Magnetization steps of spins 3/2 on a vertex-sharing pair of tetrahedra

All 7 sites have spin s = 3/2. H = Σ J Sᵢ·Sⱼ over 12 bonds:
J = 1 on 1–2, 1–3, 1–4, 2–3, 2–4, 3–4, 4–5, 4–6, 4–7, 5–6, 5–7, 6–7
Bound the lowest energy E(S) of each total spin. With M the total Sᶻ, which M are provably the ground state's in H − hM?

Bounds on E(S) are rounded outwards (lower ones down, upper ones up). Gaps, steps and percentages come from the printed numbers.

The polarized state has E(21/2) = 12×2.25 = 27. A magnon Σ uᵢS⁻ᵢ lowers this by ε if εuᵢ = Σⱼ J sⱼ(uᵢ − uⱼ). Here Σⱼ J sⱼ is 4.5 on {1,2,3,5,6,7} and 9 on {4}, which leads to ε(ε − 3/2)(ε − 6)⁴(ε − 21/2) = 0. The largest ε is 10.5. With each spin split into 2s spins 1/2, magnons are bosons whose hard cores and SᶻSᶻ repulsion (J > 0) only raise the energy, so E(21/2 − k) ≥ 27 − 10.5k, and ε is the saturation field. A mode with this ε has u = 1 on {1,2,3,5,6,7} and −6 on {4}.

For S = 15/2, split H − (72/17)M into solvable pieces, whose minima add up to a lower bound. S(A) sums the spins on the sites A, and a ⊗ b → c gives the sizes of two spins and of their sum. M′ is a piece's own M:
  (8/17) S₄·S(1,2,3,5,6,7) is least at 3/2 ⊗ 9 → 15/2: (8/17)×(−15) = −120/17
  (4/17) S(1,2,3)² − (36/17)M′ is least at spin 7/2: (4/17)×(63/4) − (36/17)×(7/2) = −63/17; likewise S(5,6,7)²
  (9/34) S(1,2,3,4)² − (36/17)M′ is least at spin 3: (9/34)×12 − (36/17)×3 = −54/17; likewise S(4,5,6,7)²
Bonds in several pieces get their full J: 9/17 + 8/17 = 1 on 1–2, 1–4 (and bonds equivalent by symmetry). The pieces' fields total 2×36/17 = 72/17 on every site. Subtract the squares' s(s+1) terms, 225/17. The sum is −120/17 − 2×63/17 − 2×54/17 − 225/17 = −579/17, so at M = S, E(S) ≥ −579/17 + (72/17)S.

A moment bound minimizes ⟨H⟩ requiring only ⟨O†O⟩ ≥ 0 for spin polynomials O of a given degree (at degree 3, scalars and vectors on connected sites), and that S² acts as S(S+1) in the moments used. From degree 2 it also uses two facts about a sector's lowest state: ⟨[H, Sᵢ·Sⱼ×Sₖ]⟩ = 0, and ⟨[O, [H, O]]⟩ ≥ 0 for O = Σ c Sᵢ·Sⱼ. At S = 15/2 the sizes are 3 (<0.1 s), 19 (<0.1 s) and 62 (0.2 s) moments. Certified bounds on E(S), with the pieces retuned for each S:
S | multiplets | magnons ≥ | pieces ≥ | degree 1 ≥ | degree 2 ≥ | degree 3 ≥ | trial ≤
19/2 | 6 | 16.500 | 15.857 | 2.999 | 16.499 | 16.499 | 16.500
17/2 | 21 | 6.000 | 6.052 | −2.576 | 6.999 | 6.999 | 7.001
15/2 | 56 | −4.500 | −2.295 | −5.856 | −1.501 | −1.501 | −1.499
13/2 | 119 | −15.000 | −6.000 | −8.636 | −4.777 | −4.751 | −4.499
11/2 | 210 | −25.500 | −9.000 | −10.915 | −7.533 | −7.501 | −7.499
9/2 | 315 | −36.000 | −11.000 | −12.692 | −9.784 | −9.751 | −9.499
7/2 | 400 | −46.500 | −13.000 | −13.968 | −11.533 | −11.501 | −11.499
5/2 | 426 | −57.000 | −14.000 | −14.740 | −12.780 | −12.751 | −12.499
3/2 | 364 | −67.500 | −15.000 | −15.001 | −13.524 | −13.501 | −13.499
1/2 | 210 | −78.000 | −15.000 | −14.714 | −13.754 | −13.752 | −13.499

Relative to the spectrum's width, about 27 + 13.499 = 40.499, the worst gaps to the trial energies are 159% for magnons (at S = 1/2), 3.7% for pieces (at S = 1/2), 33% for degree 1 (at S = 19/2), 0.70% for degree 2 (at S = 9/2) and 0.62% for degree 3 (at S = 1/2).

M = S is lowest wherever its trial energy − hS is below the lower bound − hS′ of every other spin S′. That proves these steps below saturation:
  M = 3/2 between h = −13.499 + 13.752 = 0.253 and −12.751 + 13.499 = 0.748
  M = 7/2 between h = −11.499 + 12.751 = 1.252 and −9.751 + 11.499 = 1.748
  M = 11/2 between h = −7.499 + 9.751 = 2.252 and −4.751 + 7.499 = 2.748
  M = 15/2 between h = −1.499 + 4.751 = 3.252 and 6.999 + 1.499 = 8.498
  M = 17/2 between h = 7.001 + 1.501 = 8.502 and 16.5 − 7.001 = 9.499
  M = 19/2 between h = 16.5 − 6.999 = 9.501 and 27 − 16.5 = 10.5
The widest of these, at 5/7 of the full M, spans 50% of the saturation field. The table leaves M = 1/2, 5/2, 9/2 and 13/2 undecided.